Extinction rate of a population with infection, gap filling and erosion

Each site of an infinite chain is empty (0) or holds a particle (1). Strings of adjacent sites change as follows:
1 → 0 at rate 1
10 → 11 and 01 → 11 at rate 1.5 each
101 → 111 at rate 0.5
10 → 00 and 01 → 00 at rate 2 each
Bound the gap α above the empty state: the supremum of the rates at which the mean particle number decays exponentially from every finite start.

Bounds are rounded outwards (lower ones down, upper ones up). Percentages come from the printed bounds.

Let [w] count the occurrences of a pattern w, with * for any site, and let a prime denote the expected rate of change. Empty sites can be eliminated, as in [10] = [1] − [11]. Then
[1]′ = −2[1] + [11] + 0.5[1*1] − 0.5[111]
[11]′ = 3[1] − 9[11] + 4[1*1]
[1*1]′ = 3[11] − 10[1*1] + [111] + 3[1**1] + [1*11] + [11*1] − [1111]
[111]′ = 3[11] + 3.5[1*1] − 13.5[111] + 2[1*11] + 2[11*1]

Lower bounds. These equations need not close. It is enough to find a combination F, at least a multiple of the particle number, with F′ ≤ −γF in every finite configuration; then α ≥ γ.
- F = [1] has F′ = −2[1] + [11] + 0.5[1*1] − 0.5[111]. On the configurations 1, 11, 101, 111, 1001, 1011, 1101, 1111, −F′/F is 2.00, 1.50, 1.75, 1.33, 2.00, 1.50, 1.50, 1.25. In general −F′ − F = 0.5[01] + 0.5[001] ≥ 0, so α ≥ 1.
- F = 20[1] + [11] has F′ = −37[1] + 11[11] + 14[1*1] − 10[111]. On the configurations 1, 11, 101, 111, 1001, 1011, 1101, 1111, −F′/F is 1.85, 1.54, 1.50, 1.37, 1.85, 1.41, 1.41, 1.29. In general −F′ − 1.04F = 0.16[1] + 2.04[01] + 14[001] + 4[011] ≥ 0, so α ≥ 1.04.
- F = 50[1] + 8[11] + 6[1*1] − 2[111] = 50[1] + 8[11] + 6[101] + 4[111] has F′ = −76[1] − 10[11] − 10[1*1] + 8[111] + 18[1**1] + 2[1*11] + 2[11*1] − 6[1111]. On the configurations 1, 11, 101, 111, 1001, 1011, 1101, 1111, −F′/F is 1.52, 1.50, 1.53, 1.47, 1.34, 1.39, 1.39, 1.39. In general −F′ − 1.15F = 0.45[1] + 0.05[010] + 0.25[111] + 18[0001] + 18.9[0011] + 20[0101] + 16[0111] + 1.1[1010] ≥ 0, so α ≥ 1.15.

Upper bounds. Ending the process once its particles span more than 3 sites only speeds the decay. The shapes 1, 11, 101, 111 then have the generator G = [[−8,3,0,0], [6,−9,0,3], [10,0,−16.5,3.5], [0,6,1,−10]]. The vector f = (15, 26, 17, 24) has −Gf = (42, 72, 46.5, 67) ≤ 2.80f, so α ≤ 2.80. Widths 2, 4, 6, 9, 12 with f optimized give 4.23, 2.14, 1.64, 1.464, 1.437 (the last in 4 s).

An F with F′ ≥ −γF likewise gives α ≤ γ. Linear programs over the patterns up to each length, verified in integers, give:
length | α ≥ | α ≤ | seconds
1 | 1.00 | 2.00 | 0.2
2 | 1.05 | 1.60 | 0.2
3 | 1.16 | 1.487 | 0.2
4 | 1.25 | 1.451 | 0.2
5 | 1.32 | 1.439 | 0.3
6 | 1.369 | 1.435 | 0.7
8 | 1.414 | 1.433 | 18

So 1.414 ≤ α ≤ 1.433, a width of 1.3% of the upper bound. Counts of single sites reach 70% of the upper bound.